Ground-state energy of soft matter in the plane with the flat-topped repulsion exp(−(r/0.7)⁴)

Identical classical particles lie in the plane at mean density 1, with the pair energy v(r) = exp(−(r/0.7)⁴). They may coincide. Bound e₀, the infimum of the energy per particle e over all periodic configurations, with any cell and any number of particles in it.

Bounds are rounded outwards (lower ones down, upper ones up). Unless stated otherwise, gaps come from the printed bounds, and shares of the gap are rounded so that they add up.

Poisson summation gives, for any smooth and rapidly falling radial h,
e = [ĥ(0) − h(0)]/2 + ½ Σ n (v − h)(r) + ½ Σ m ĥ(k),
where n is the mean number of partners at distance r, m ≥ 0 is the Bragg intensity at |k| > 0 (1 for each reciprocal vector of a lattice), and transforms use exp(−2πik·x). The first term is Cohn and Kumar's bound if h ≤ v and ĥ ≥ 0. Numerically v̂(0) = 1.364, and v̂ dips to −0.077 at k = 1.16, so h = v isn't allowed. The triangular crystal has its first Bragg shell at 1.075, and putting that at the dip would take (1.075/1.16)² = 0.86 particles per site.

The best trial crystal from a wider scan, and four of its rivals, with each pair on a site costing v(0) = 1. Both v and e use the unrounded r, and e covers all shells, with the tail bounded.
crystal | per site | first three r (n) on other sites | v(r) | e, at most
triangular | 1 | 1.075 (6), 1.861 (6), 2.149 (6) | 0.00387, <10⁻¹², <10⁻¹² | 0.0116246270
square | 1 | 1 (4), 1.414 (4), 2 (4) | 0.0155, 5.8×10⁻⁸, <10⁻¹² | 0.0311
kagome | 1 | 0.931 (4), 1.612 (4), 1.861 (6) | 0.0440, <10⁻¹², <10⁻¹² | 0.0880
triangular | 2 | 1.52 (12), 2.632 (12), 3.039 (12) | 2.3×10⁻¹⁰, <10⁻¹², <10⁻¹² | 0.501
square | 2 | 1.414 (8), 2 (8), 2.828 (8) | 5.8×10⁻⁸, <10⁻¹², <10⁻¹² | 0.501

A certificate of degree 3. With x = πr² and y = πk², the transform takes x, x², x³ times e⁻ˣ to 1 − y, 2 − 4y + y², 6 − 18y + 9y² − y³ times e⁻ʸ. So
h = (0.209 + 0.02673x + 0.03974x² − 0.01436x³) e⁻ˣ has
ĥ = (0.22905 + 0.07279y − 0.0895y² + 0.01436y³) e⁻ʸ.
Interval arithmetic proves h ≤ v and ĥ ≥ 0. It's nearly tight at r = 1.08 (v = 0.003460, h = 0.003433) and k = 1.08 (ĥ = 1.5×10⁻⁵). With ĥ(0) = 0.22905 it gives e₀ ≥ 0.0100.

Higher degrees, verified in the same way, with the best of five widths. Gaps are relative to the upper bound. The shells (uncertified) are the first with a weight over 0.001 in the relaxed optimum, the cheapest n, m ≥ 0 that obey Poisson's formula to that degree. No configuration need have them.
degree | x/πr² | r (n) | k (m) | lower bound | gap | seconds (for that width)
3 | 1 | 1.083 (6.26) | 1.083 (6.26) | 0.01012 | 13% | 0.06
7 | 1 | 1.075 (6.03), 1.92 (9.31) | 1.075 (6.03), 1.92 (9.31) | 0.011463 | 1.4% | 0.09
15 | 1 | 1.075 (6), 1.862 (6.07), 2.153 (5.97) | 1.075 (6), 1.862 (6.07) | 0.01162228 | 0.020% | 0.2
27 | 1 | 1.075 (6), 1.861 (6), 2.149 (6) | 1.075 (6), 1.861 (6) | 0.0116246259 | 9.5×10⁻⁶% | 0.3
So 0.0116246259 ≤ e₀ ≤ 0.0116246270.

The gap, from unrounded values, shell by shell in the best trial state:
shell | n or m | share of gap
r = 1.075 | 6 | 8.4%
r = 1.861 | 6 | 6.2%
r = 2.149 | 6 | 5.7%
k = 1.075 | 6 | 8.5%
k = 1.861 | 6 | 6.2%
k = 2.149 | 6 | 5.7%
Farther shells supply 59.3%.

The last h also proves e₀ ≥ 0.12910861807ρ − 0.11748399217 at every density ρ.